Exact dimer ground states of a spin-(½, ½, 3/2, 3/2) chain with two dimers per cell

Each cell n ∈ ℤ has spins aₙ, bₙ, cₙ and dₙ of lengths ½, ½, 3/2 and 3/2 (ħ = 1), in that order. With Tₙ = aₙ + bₙ and Uₙ = cₙ + dₙ,

H = D + λV, D = Σₙ [0.5 Tₙ² + 0.5 Uₙ²], V = Σₙ [cₙ·Tₙ₊₁ + cₙ·Tₙ].

Singlets on these dimers have energy 0. Bracket the range −λ₋ ≤ λ ≤ λ₊ in which no state is lower.

Bounds are rounded outwards (lower ones down, upper ones up), but values after ≈ are rounded to the nearest. Percentages come from the printed bounds.

If C is a spin, or a sum of spins, outside a dimer of total spin T, and has length at most ℓ, then −r T²/2 ≤ C·T ≤ ℓ T²/2, with r = 1 for ℓ = ½ and ℓ + 1 otherwise, the triplet being the worst case. H ≥ 0 as long as each dimer's term in D pays for its terms in λV.

For λ > 0, the terms of V, grouped by dimer, obey (cₙ₋₁ + cₙ)·Tₙ ≥ −4 Tₙ²/2, so λ₊ ≥ 1/4. H is also the sum of the translates of

0.25 T₁² + 0.25 T₂² + 0.5 U₁² + λ[c₁·T₂ + c₁·T₁],

which on a₁…b₂ first turns negative at |λ| = 1.3333 for total spin 0, 0.4844 for 1, 0.4495 for 2 and 1.4302 for 3 (and no sooner for any other), so λ₊ ≥ 0.449.

Any state with ⟨λV⟩ < 0 wins once |λ| > ⟨D⟩/|⟨V⟩|. Trial states that gained little or nothing are left out. As a product state that repeats every two cells, couple a₁ with b₁ to a singlet, so that ⟨a₁·b₁⟩ = −3/4; couple d₁ + a₂ (spin 2) with c₁ to total spin ½, pointing up, so that ⟨c₁·d₁⟩ = −27/8, ⟨c₁·a₂⟩ = −9/8, ⟨dᶻ₁⟩ = 3/4, ⟨aᶻ₂⟩ = 1/4 and ⟨cᶻ₁⟩ = −1/2; couple b₂ + d₂ (spin 2) with c₂ to total spin ½, pointing up, so that ⟨b₂·c₂⟩ = −9/8, ⟨c₂·d₂⟩ = −27/8, ⟨bᶻ₂⟩ = 1/4, ⟨dᶻ₂⟩ = 3/4 and ⟨cᶻ₂⟩ = −1/2. Per cell this has ⟨D⟩ = 25/32 and ⟨V⟩ = −5/4, so λ₊ ≤ 5/8 ≈ 0.6250. The best state of a finite run, with singlets elsewhere, gives λ₊ ≤ 0.5047 on c₁…d₂ (total spin 1). Matrix-product states of bond dimension χ give λ₊ ≤ 1.5261/3.2416 ≤ 0.4708 (χ = 4) and 1.4479/3.1081 ≤ 0.4659 (χ = 8). Sharing each term among its copies in a cluster, equally or optimally, gives these lower bounds on λ₊:

best cluster tried of each length | equal shares | optimized | short of 0.4659 by | time
c₁…c₂ | 0.324 | 0.324 | 30% | 0.03 s
a₁…b₂ | 0.449 | 0.449 | 3.6% | 0.03 s
d₁…b₃ | 0.449 | 0.449 | 3.6% | 0.06 s
a₁…d₂ | 0.325 | 0.450 | 3.4% | 0.8 s
a₁…a₃ | 0.325 | 0.450 | 3.4% | 4 s

So 0.45 ≤ λ₊ ≤ 0.4659. The lower bound comes from the row a₁…d₂, and the upper from the state with χ = 8, by separate certificates that are not printed.

For λ < 0, the terms of −V, grouped by dimer, obey −(cₙ₋₁ + cₙ)·Tₙ ≥ −3 Tₙ²/2, so λ₋ ≥ 1/3. H is also the sum of the translates of

0.25 T₁² + 0.25 T₂² + 0.5 U₁² + λ[c₁·T₂ + c₁·T₁],

which on a₁…b₂ first turns negative at |λ| = 0.5856 for total spin 1, 0.51896 for 2, 0.9172 for 3 and 1.5304 for 4 (and no sooner for any other), so λ₋ ≥ 0.518.

As a product state that repeats every cell, couple b₁ + c₁ (spin 2) with d₁ to total spin ½, pointing up, so that ⟨b₁·d₁⟩ = −9/8, ⟨c₁·d₁⟩ = −27/8, ⟨bᶻ₁⟩ = 1/4, ⟨cᶻ₁⟩ = 3/4 and ⟨dᶻ₁⟩ = −1/2; point a₁ up. Per cell this has ⟨D⟩ = 5/4 and ⟨V⟩ = 27/16, so λ₋ ≤ 20/27 ≈ 0.7407. Finite runs give λ₋ ≤ 0.6015 on c₁…d₂ (total spin 1). Matrix-product states give λ₋ ≤ 1.4317/2.6608 ≤ 0.5381 (χ = 4) and 1.3663/2.5645 ≤ 0.5328 (χ = 8). Clusters give these lower bounds on λ₋:

best cluster tried of each length | equal shares | optimized | short of 0.5328 by | time
c₁…c₂ | 0.458 | 0.458 | 14% | 0.03 s
a₁…b₂ | 0.5189 | 0.5189 | 2.6% | 0.04 s
d₁…b₃ | 0.5189 | 0.5189 | 2.6% | 0.06 s
a₁…d₂ | 0.393 | 0.521 | 2.2% | 0.8 s
a₁…a₃ | 0.393 | 0.521 | 2.2% | 4 s

So 0.521 ≤ λ₋ ≤ 0.5328. The lower bound comes from the row a₁…d₂, and the upper from the state with χ = 8, by separate certificates that are not printed.